Effective mass along ∇x from the ground state's density, in a body-centred cubic lattice with space group Ia3̄d

In the infinite continuum, H = −∇² + (∇²√ρ)/√ρ has ground state √ρ, where

ρ = 1 − 0.6 C₁
C₁ = sin 2x cos y sin z + cyclic

For small k along ∇x the lowest band is φ|k|². Bound φ = m/m*, which is also a mean-field condensate's superfluid fraction at this density. “+ cyclic” adds the two images, under x → y → z → x, of all the terms before it in its sum.

Bounds are rounded outwards (lower ones down, upper ones up). Percentages come from the printed numbers.

For periodic u, the state √ρ exp(iκ(x + u)) has energy κ²J, where J = ⟨ρ|∇(x + u)|²⟩ is a mean over the cell. The best u is exact to order κ², so φ = min J. Subdividing the cell proves 0.09 ≤ ρ ≤ 1.61, so φ ≥ 0.09. By Cauchy–Schwarz, any conserved current also gives a lower bound. A uniform one gives φ ≥ 1/⟨1/ρ⟩ ≥ 0.78, and straight streamlines (Leggett) the mean of each line's harmonic mean, φ ≥ 0.80. At fixed x, ρ averages to 1, so no u(x) improves on φ ≤ 1.

Any u has a residual r = ∇·ρ∇(x + u), and correcting it would lower J by exactly ⟨r (−∇·ρ∇)⁻¹ r⟩. Replacing ρ there by its extremes puts the minimum between J − R/0.09 and J − R/1.61, where R = ⟨r (−∇²)⁻¹ r⟩. These 13 waves are needed, with −∇²f = tf:

wave | t | mean square
f₁ = cos 2x cos y sin z | 6 | 1/8
f₂ = cos x sin 2y cos z − sin x sin y sin 2z | 6 | 1/4
f₃ = sin 2x cos 2y + sin 2x cos 2z | 8 | 1/2
f₄ = cos 3x sin 2y cos z + sin 3x sin y sin 2z | 14 | 1/4
f₅ = cos 2x cos 3y sin z − cos 2x cos y sin 3z | 14 | 1/4
f₆ = sin x sin 3y sin 2z + cos x sin 2y cos 3z | 14 | 1/4
f₇ = sin 4x | 16 | 1/2
f₈ = sin 4x cos 2y − sin 4x cos 2z | 20 | 1/2
f₉ = sin 2x cos 4y − sin 2x cos 4z | 20 | 1/2
f₁₀ = sin 3x sin 3y sin 2z − cos 3x sin 2y cos 3z | 22 | 1/4
f₁₁ = cos 2x cos 3y sin 3z | 22 | 1/8
f₁₂ = sin 4x cos 2y cos 2z | 24 | 1/8
f₁₃ = sin 2x cos 4y cos 2z + sin 2x cos 2y cos 4z | 24 | 1/4

∇x·∇C₁ = 2 f₁ + f₂. So u = 0 has r = −1.2 f₁ − 0.6 f₂ and R = 1.2²×(1/8)/6 + 0.6²×(1/4)/6 ≈ 0.04500, giving 0.500 ≤ φ ≤ 0.973, which gains nothing from below. Next vary u in f₁ and f₂.

−∇·(C₁∇f₁) = (3/8) f₂ + (7/8) f₄ − (7/8) f₆ + f₇ + (5/4) f₈ + (11/8) f₁₀ − (3/2) f₁₂
−∇·(C₁∇f₂) = (3/4) f₁ − (3/8) f₂ + (1/2) f₃ + (7/8) f₄ − (7/4) f₅ + (7/8) f₆ − (5/4) f₉ + (11/8) f₁₀ − (11/4) f₁₁ − (3/2) f₁₃

With coefficients c₁ and c₂, J = 1 + 0.3 c₁ + 0.3 c₂ + 0.75 c₁² − 0.1125 c₁c₂ + 1.55625 c₂². Near its minimum, u = −0.21 f₁ − 0.1 f₂ has J ≈ 0.9533 and
r = 0.015 f₁ − 0.02475 f₂ − 0.03 f₃ − 0.16275 f₄ + 0.105 f₅ + 0.05775 f₆ − 0.126 f₇ − 0.1575 f₈ + 0.075 f₉ − 0.25575 f₁₀ + 0.165 f₁₁ + 0.189 f₁₂ + 0.09 f₁₃.
Then R ≈ 0.00324 (its largest parts being 23% from f₁₀, 19% from f₈ and 15% from f₇), so 0.917 ≤ φ ≤ 0.952. The best u has the symmetry of ∇x·∇ρ, and all such waves up to a cutoff give:

symmetrized waves in u | J ≤ | φ ≥ | φ ≤ | width/(1 − φ) | time
2 with t ≤ 6 | 0.954 | 0.917 | 0.952 | 68% | 9 ms
7 with t ≤ 14 | 0.953 | 0.922 | 0.951 | 56% | 0.8 ms
19 with t ≤ 26 | 0.9493 | 0.9446 | 0.9490 | 8.6% | 1 ms
45 with t ≤ 50 | 0.94869 | 0.94783 | 0.94864 | 1.6% | 1 ms
105 with t ≤ 86 | 0.94858 | 0.94841 | 0.94857 | 0.31% | 13 ms
233 with t ≤ 146 | 0.948546 | 0.948528 | 0.948545 | 0.033% | 14 ms
519 with t ≤ 250 | 0.9485423 | 0.9485410 | 0.9485422 | 0.0023% | 48 ms

So 1.0542493 ≤ m*/m ≤ 1.0542507. Second order in ρ − 1 gives 1 − 0.04500, which is provably too high, by about 13% of 1 − φ.

Changing the modulation gives:

ρ | second order | certified φ
1 − 0.3 C₁ | 0.9888 | [0.9883, 0.9884]
1 + 0.3 C₁ | 0.9888 | [0.9887, 0.9888]